Quantum Max Cut on a polyhedron of 8 triangles and 6 quadrilaterals

On 12 qubits, hᵢⱼ = (1 − SWAPᵢⱼ)/2 projects on a singlet. Bound the top eigenvalue λ of Σ hᵢⱼ over the 24 edges 1–2, 1–3, 1–6, 2–3, 2–5, 3–4, 4–5, 4–6, 4–8, 4–9, 5–6, 5–7, 5–8, 6–7, 6–9, 7–8, 7–9, 7–11, 8–9, 8–12, 9–10, 10–11, 10–12, 11–12.

Bounds are rounded outwards (lower ones down, upper ones up). Percentages come from the printed bounds, and the share of λ that the matching achieves is rounded down.

Any state's score bounds λ from below. A maximum cut, {1,4,5,9,11,12} | {2,3,6,7,8,10}, misses 2–3, 4–5, 4–9, 6–7, 7–8, 11–12, and scores 18/2 as a product state. Singlets on the matching 1–6, 2–5, 3–4, 7–11, 8–12, 9–10 leave 1/4 on the other edges, and score 6 + 18/4 = 10.5.

From above, a star of d edges has Σh ≤ (d+1)/2, so the positive parts of 2⟨h⟩ − 1 form a fractional matching. Its dual, yᵢ + yⱼ ≥ 1 with y = 1/2 on every vertex, gives λ ≤ (24 + 6)/2 = 15.

Squares of Hermitian operators are nonnegative, and expand by h² = h and {hᵢⱼ, hᵢₖ} = (hᵢⱼ + hᵢₖ − hⱼₖ)/2. Images are under the 12 symmetries generated by (2 3)(4 5)(7 9)(10 11), (1 2 3)(4 6 5)(7 8 9)(10 11 12) and (1 10)(2 12)(3 11)(4 7)(5 8)(6 9).
  (9 − 4(h₁,₂ + h₁,₃) − 6h₁,₆)² = 81 − 36(h₁,₂ + h₁,₃) − 48h₁,₆ − 8h₂,₃ − 12(h₂,₆ + h₃,₆), weight 1, 6 images
  (7 − 4h₁,₆ − 2(h₄,₆ + h₅,₆ + h₆,₇ + h₆,₉))² = 49 − 24h₁,₆ − 14(h₄,₆ + h₅,₆ + h₆,₇ + h₆,₉) − 4(h₁,₄ + h₁,₅ + h₁,₇ + h₁,₉) − 2(h₄,₅ + h₄,₇ + h₄,₉ + h₅,₇ + h₅,₉ + h₇,₉), weight 6, 6 images
  (3 − 2(h₁,₂ + h₁,₃ + h₂,₃))² = 9 − 6(h₁,₂ + h₁,₃ + h₂,₃), weight 19, 2 images
The weighted sum is ≥ 0, with constant 6×81 + 6×6×49 + 2×19×9 = 2592. Dropping non-edges, each coefficient of −h should reach 192:
  1–2, 1–3, 2–3, 10–11, 10–12, 11–12: 2×36 + 8 + 19×6 = 194
  1–6, 2–5, 3–4, 7–11, 8–12, 9–10: 48 + 6×24 = 192
  4–5, 4–6, 5–6, 7–8, 7–9, 8–9: 2×6×2 + 2×6×14 = 192
  4–8, 4–9, 5–7, 5–8, 6–7, 6–9: 2×6×2 + 2×6×14 = 192
So λ ≤ 2592/192 = 13.5.

Diagonalization certifies 12.46359 ≤ λ ≤ 12.46360. Measured from the lower end, the stars are 20% off and these squares 8.3%. At level k of a hierarchy, a semidefinite program finds the best sum of squares of degree-k polynomials in Paulis or swaps:
  Pauli level 1 (10 moments): λ ≤ 17.2501, 38% off
  swap level 1 (160 moments): λ ≤ 12.6922, 1.8% off
  Pauli level 2 (160 moments, 0.2 s): λ ≤ 12.5747, 0.89% off
  swap level 1 plus products of two edges (912 moments, 3 s): λ ≤ 12.46361, <0.001% off

Uncertified ⟨h⟩ at swap level 1 (in brackets, the top eigenstate), for one edge of each symmetry class: 0.48 (0.46) on 1–2, 0.80 (0.81) on 1–6, 0.42 (0.44) on 4–5, 0.42 (0.37) on 4–8.

Total spin 6 scores 0. For each lower total spin S, the top eigenvalue, and its bound from swap level 1 with ⟨hS²⟩ = S(S+1)⟨h⟩ imposed:
  S = 5, irrep [11,1], dimension 12 − 1 = 11: x/2 ≈ 3.651, where x² − 11x + 27 = 0; bound 3.740
  S = 4, irrep [10,2], dimension 66 − 12 = 54: 6.494; bound 6.819
  S = 3, irrep [9,3], dimension 220 − 66 = 154: 8.847; bound 9.262
  S = 2, irrep [8,4], dimension 495 − 220 = 275: 10.517; bound 11.045
  S = 1, irrep [7,5], dimension 792 − 495 = 297: 11.740; bound 12.205
  S = 0, irrep [6,6], dimension 924 − 792 = 132: 12.464; bound 12.688
Only S = 0 has a bound reaching λ.

By the printed squares alone, the matching achieves 10.5/13.5 ≥ 77.7% of λ.